Ground-space overlaps and the gap of a 4-state chain with a matrix-product ground state

On an infinite chain with the states |0⟩, |1⟩, |2⟩, |3⟩, Ω has amplitudes ⋯A(s₁)A(s₂)⋯, where
A(0) = [[1,0], [−1,0]]
A(1) = [[0,1], [0,0]]
A(2) = [[1,1], [1,−1]]
A(3) = [[2,−1], [0,2]]
In H = Σhᵢ, each h projects 2 adjacent sites on the kernel of their density matrix in Ω. Bound the bulk gap Δ.

All bounds are rounded outwards (lower ones down, upper ones up). Percentages come from the printed bounds.

The entries of A(s₁)A(s₂) give the 2-site states that occur in Ω:
(1,1): |00⟩ + |02⟩ + 2|03⟩ − |10⟩ + |12⟩ + 2|22⟩ + 2|23⟩ + 3|30⟩ + |32⟩ + 4|33⟩
(1,2): |01⟩ + |02⟩ − |03⟩ − |12⟩ + 2|13⟩ + |21⟩ + |23⟩ + 2|31⟩ + 3|32⟩ − 4|33⟩
(2,1): −|00⟩ − |02⟩ − 2|03⟩ + 2|20⟩ + 2|23⟩ − 2|30⟩ + 2|32⟩
(2,2): −|01⟩ − |02⟩ + |03⟩ + |21⟩ + 2|22⟩ − 3|23⟩ − 2|32⟩ + 4|33⟩
They span 4 of 16 dimensions. Products of length 1 span all 2×2 matrices and 2 sites have exactly 4 zero-energy states. So on any longer stretch those differ only by their end indices, and Ω is the infinite chain's only one.

Lower bounds. Let εₘ be the least nonzero level of m consecutive terms with open ends. Terms more than 1 apart commute, so their products are ≥ 0, and ‖h‖ ≤ 1. Squaring the block and adding its translates, as Knabe did, then gives Δ ≥ (mεₘ − 1)/(m − 1), which no length below makes positive. A semidefinite program also finds a γ for which H² − γH splits into positive m-term pieces and positive distant products, so Δ ≥ γ.
m | largest matrix | εₘ ≥ | unknowns in the program | γ | seconds
2 | 63 | 0.3871 | 67 | 0.0859 | 0.07
3 | 255 | 0.2382 | 1771 | 0.125 | 5
4 | 1023 | 0.1840 | – | not run | 1

The transfer map E(X) = ΣA(s)XA(s)ᵀ is [[6,−1,−1,3], [0,3,1,−3], [0,1,3,−3], [2,−1,−1,5]] on X₁₁,X₁₂,X₂₁,X₂₂. From (x − 2)²(x − 4)(x − 9) = 0 its top eigenvalue is λ = 9, with left eigenvector L = [[2,−1], [−1,3]] and right R = [[7,−3], [−3,5]]. The next in modulus is 4, so the correlation length is 1.23.

Inner products of n-site ground states are entries of Eⁿ:
E²: [[42,−13,−13,39], [−6,13,9,−27], [−6,9,13,−27], [22,−11,−11,37]]
E³: [[330,−133,−133,399], [−90,81,73,−219], [−90,73,81,−219], [206,−103,−103,317]]
E⁴: [[2778,−1261,−1261,3783], [−978,625,609,−1827], [−978,609,625,−1827], [1870,−935,−935,2821]]
E⁵: [[24234,−11605,−11605,34815], [−9522,5289,5257,−15771], [−9522,5257,5289,−15771], [16862,−8431,−8431,25325]]
They fix δ = ‖G_XY G_YZ − G_XYZ‖, where G projects on the zero-energy states of adjacent stretches X, Y, Z. Following Fannes, Nachtergaele and Werner, cover the chain by blocks XY of m terms, s = |X| = |Z| sites apart. Each is at least εₘ(1 − G), and those projectors add up to an operator with gap at least 1 − 2δ. Averaging over the s placements gives Δ ≥ (s/m)εₘ(1 − 2δ):
2+1+2 sites: δ ≤ 0.678, no bound
2+2+2 sites: δ ≤ 0.402, Δ ≥ (2/3)·0.2382·0.196 ≥ 0.0311
3+2+3 sites: δ ≤ 0.372, Δ ≥ (3/4)·0.1840·0.256 ≥ 0.0353
Nachtergaele's martingale method instead sorts an excitation by the leftmost site Z at which it leaves the ground space. If YZ has n sites and m terms, X is infinite and δ√n < 1, then Δ ≥ εₘ(1 − δ√n)²/m:
∞+2+1 sites: δ ≤ 0.293, δ√3 ≤ 0.508, Δ ≥ 0.3871·0.492²/2 ≥ 0.0468
∞+3+1 sites: δ ≤ 0.15, δ√4 ≤ 0.3, Δ ≥ 0.2382·0.7²/3 ≥ 0.0389
∞+4+1 sites: δ ≤ 0.0719, δ√5 ≤ 0.161, Δ ≥ 0.1840·0.839²/4 ≥ 0.0323

One site has density matrix [[49,−9,−28,75], [−9,10,12,−32], [−28,12,62,−68], [75,−32,−68,194]]/315. A single mode Σₓe^(ikx)(Oₓ − ⟨O⟩)Ω is orthogonal to Ω, so Δ is at most its energy f/S, where f and S are the Fourier sums over all x of ⟨O₀†HOₓ⟩ and of the connected Cₓ = ⟨O₀†Oₓ⟩. Cₓ and S come from unrounded values. The 9 best distinct bounds from the |s⟩⟨t|, with k the best multiple of π/2 or π/3 for each O:
O | ⟨O⟩ | C₀, C₁, C₂ | f | k | S | Δ ≤
|0⟩⟨0| | 7/45 | 266/2025, −14/2025, −56/18225 | 0.172 − 0.0881 cos k | 0 | 0.106 | 0.792
|0⟩⟨3| | 5/21 | 137/245, 0.0453, 0.00927 | 0.808 − 0.0409 cos k | 0 | 0.672 | 1.15
|2⟩⟨0| | −4/45 | 299/2025, −0.0192, 0.000251 | 0.15682 − 0.10396 cos k | 0 | 0.11921 | 0.444
|2⟩⟨1| | 4/105 | 0.0303, −0.00427, −0.000981 | 0.0352 − 0.0119 cos k | π/3 | 0.0275 | 1.07
|2⟩⟨2| | 62/315 | 0.158, 0.0106, 0.00186 | 0.221 − 0.00225 cos k | 0 | 0.183 | 1.20
|2⟩⟨3| | −68/315 | 0.569, 0.0578, 0.0297 | 0.622 − 0.0911 cos k | 0 | 0.796 | 0.667
|3⟩⟨0| | 5/21 | 218/2205, 0.0453, 0.00927 | 0.08783 + 0.04131 cos k | 0 | 0.2116 | 0.611
|3⟩⟨1| | −32/315 | 0.0214, 0.00379, −0.000600 | 0.02381 + 0.0003815 cos k | π/3 | 0.02737 | 0.877
|3⟩⟨2| | −68/315 | 0.150, 0.0578, 0.0297 | 0.1337 + 0.01252 cos k | 0 | 0.3771 | 0.388
Optimizing a plane wave of one tensor that replaces the A's on 1, 2, 3, 4 sites (12, 48, 192, 768 parameters, 4 s) gives Δ ≤ 0.157, 0.155, 0.154, 0.154 at k = 0.

So 0.125 ≤ Δ ≤ 0.154, a width of 19% of the upper bound. Overlapping blocks reach 23% of the upper bound, and the martingale method 30%.